Three proposed lower bounds for one electron and charges 1 and 3/4 at R = 1.8

In atomic units and in the continuum, h = −∇²/2 − 1/r₁ − 3/(4r₂), with the centres fixed 1.8 apart. E is its lowest level.
Test these claims.
(a) Each centre binds the electron by at most its own 1s energy, so E ≥ −1/2 − 9/32.
(b) The 1s orbital of the first centre is that atom's exact ground state, so perturbing it to first order gives E ≥ −1/2 − (3/4)·(1 − 2.8·e^(−3.6))/1.8.
(c) The first atom has at least −1/2, and by Newton's theorem its cloud feels at most (3/4)/1.8 from the other centre, so E ≥ −1/2 − (3/4)/1.8.

Final and intermediate bounds are rounded outwards (lower ones down, upper ones up) unless marked otherwise, with their coefficients and those of P rounded in the safe direction. The gap comes from the printed bounds.

1. A bound that holds. Put ξ = (r₁ + r₂)/1.8, η = (r₂ − r₁)/1.8, x = (1 − η)/2 and ψ = (ξ + c)^σ·e^(βη − pξ)P(x), with σ = 3.15/(2p) − 1. Then hψ/ψ + 2p²/1.8² = (GP/P − f)/(2r₁r₂), where y = 1/(ξ + c),
f = σ[2pc + σ + 1 − 2(p(c² − 1) + cσ)y + (σ − 1)(c² − 1)y²] and GP = x(1 − x)(4(p² − β²)P + 4βP′ − P″) + (1 − 2x)((2β − 0.45)P − P′).
By Barta's inequality, P > 0 and GP ≥ P·max f prove that h is at least −2p²/R², with R the distance between the centres. P comes from the power series, and a polynomial is nonnegative on [0, 1] if its coefficients' running sums are.
At p = 1.26, σ = 3.15/2.52 − 1 = 0.25, and c = 0.9 gives f ≤ 0.880 + 0.008y + 0.036y² ≤ 0.895 for 0 < y ≤ 1/1.9.
With β = 0.4, P = 1 − 0.55x + 0.83x² − 0.05x³ + 0.24x⁴ has GP − 0.895P = 0.005 + 0.01015x + 0.04753x² − 0.009398x³ + 1.455048x⁴ − 0.047984x⁵ − 1.370496x⁶, with running sums 0.005, 0.01515, 0.06268, 0.053282, 1.50833, 1.460346, 0.08985.
So E ≥ −2·1.26²/1.8² = −0.98.

2. A trial state. Take e^(−1.15ξ)Y with Y = 1 + 0.3η + 0.3η². The volume element is (ξ² − η²)dξ dη. So for charges Z₁ and Z₂ and a decay rate w in ξ, ⟨h⟩ = 2⟨w²(ξ² − 1) + (1 − η²)Y′²/Y² − R(Z₁ + Z₂)ξ − R(Z₁ − Z₂)η⟩/(R²⟨ξ² − η²⟩), with separate averages over ξ and η. The weight e^(−2.3ξ) on ξ > 1 gives ⟨ξ⟩ = 33/23 and ⟨ξ²⟩ = 1189/529. Also
Y² = 1 + 0.6η + 0.69η² + 0.18η³ + 0.09η⁴ and (1 − η²)Y′² = 0.09 + 0.36η + 0.27η² − 0.36η³ − 0.36η⁴.
The weight Y² has mean 1.248 on |η| < 1, and gives ⟨η⟩ = 59/312, ⟨η²⟩ = 1271/3276 and ⟨(1 − η²)Y′²/Y²⟩ = 9/104. So
⟨h⟩ ≈ 2(1.15²·1.2476 + 0.086538 − 3.15·1.4348 − 0.45·0.18910)/(1.8²(2.2476 − 0.38797)), and ⟨h⟩ ≤ −0.9520.

3. The claims.
(a) comes to −0.7813 (rounded down), and is false: the trial state lies at least 0.1707 below it. Each 1s energy uses the whole kinetic energy, and h has it only once.
(b) comes to −0.8848 (rounded down), and is false: the trial state lies at least 0.0672 below it. E is concave in the second charge, so its tangent is an upper bound.
(c) comes to −0.9167 (rounded down), and is false: the trial state lies at least 0.0353 below it. Newton's theorem needs a spherical cloud, and the electron can move towards the other centre.

Result: −0.98 ≤ E ≤ −0.952. The gap is 2.9% of the trial state's total binding, 0.952.